Four estimates tested against bounds for atoms coupled to cavities on an open chain of four sites

The bonds ⟨ij⟩ are 1–2, 2–3, 3–4. N bosonic excitations hop by −Σ t(bᵢ†bⱼ + bⱼ†bᵢ). On sites 1 and 4 a two-level atom holds at most one, at energy δ, and elsewhere a cavity holds any number, at energy 0. On which side of the lowest eigenvalue E₀ do the usual estimates from three moments of a state φ fall?
  N = 3; t = 1; δ = −2; φ is built from a configuration of lowest energy

Bounds are rounded outwards (lower ones down, upper ones up), while estimates and Ritz values are rounded to the nearest. Percentages come from the rounded numbers as printed.

Use the symmetric wavefunction ψ of the N positions, labelled by the sites' occupations. A hop from a site with n bosons then carries a factor n. No off-diagonal element is positive, so by Perron–Frobenius some ground state is nonnegative and has every symmetry. Up to the site permutation (1 4)(2 3), the amplitudes (with their weights) are ψ₁ on 1200 (6), ψ₂ on 1110 (12), ψ₃ on 1101 (12), ψ₄ on 1020 (6), ψ₅ on 0300 (2), ψ₆ on 0210 (6). The weight w counts the configurations that share an amplitude, times N!/Π nᵢ!. H is symmetric for the squared norm Σ wψ², and ⟨H⟩ = Σ wψ(Hψ)/Σ wψ². On the amplitudes, H acts as
  (Hψ)₁ = −2ψ₁ − 2ψ₂ − ψ₅
  (Hψ)₂ = −ψ₁ − 2ψ₂ − ψ₃ − ψ₄ − ψ₆
  (Hψ)₃ = −ψ₂ − 5ψ₃ − ψ₄
  (Hψ)₄ = −2ψ₂ − 2ψ₃ − 2ψ₄ − ψ₆
  (Hψ)₅ = −3ψ₁ − 3ψ₆
  (Hψ)₆ = −2ψ₂ − ψ₄ − ψ₅ − 2ψ₆

φ = (0, 0, 1, 0, 0, 0) has Hφ = (0, −1, −5, −2, 0, 0) and H²φ = (2, 9, 28, 16, 0, 4). Its means of H, H² and H³ are −60/12, 336/12, −1980/12, so its energy is η = −5, with variance σ² = 3 and third central moment κ = 5. In the span of φ and Hφ, the Ritz values are η + y ± √(y² + σ²) with y = κ/(2σ²), here −25/6 ± √(25/36 + 3) ≈ −6.089, −2.245, and φ's squared overlap with the lower state is p = [1 + y/√(y² + σ²)]/2 ≈ 0.717.

For any positive ψ, the lowest level is a weighted average of the entry-by-entry ratios Hψ/ψ, as the overlap of ψ with that nonnegative ground state shows. So the least ratio is a lower bound (Barta), while ⟨H⟩ is an upper bound. ψ = (22, 36, 57, 49, 26, 33) gives Hψ = (−142, −233, −370, −317, −165, −213), with ratios of about −6.45, −6.47, −6.49, −6.47, −6.35, −6.45. The least gives E₀ ≥ −370/57 ≥ −6.4913, and ⟨H⟩ = (−18744 − 100656 − 253080 − 93198 − 8580 − 42174)/(2904 + 15552 + 38988 + 14406 + 1352 + 6534) ≤ −6.4767.

Hence −6.4913 ≤ E₀ ≤ −6.4767, a gap of 0.59% of the trial energy's depth below the best unsymmetrized configuration (at −4). Numerically (uncertified) E₀ ≈ −6.4769, so the lower bound has 99% of the slack.

Set against that enclosure, the estimates from φ (with the Ritz values and p unrounded) are
  Weinstein, η − σ: −6.732, below E₀
  Temple, η − σ²/(β − η) with the upper Ritz value for β: −6.089, above E₀
  Davidson, which multiplies the lower Ritz value's gain on η by 2 − p: −6.397, above E₀
  connected moments, η − σ⁴/κ: −6.800, below E₀
Temple's formula has returned the lower Ritz value, an upper bound: it needs a β that is at most the second level.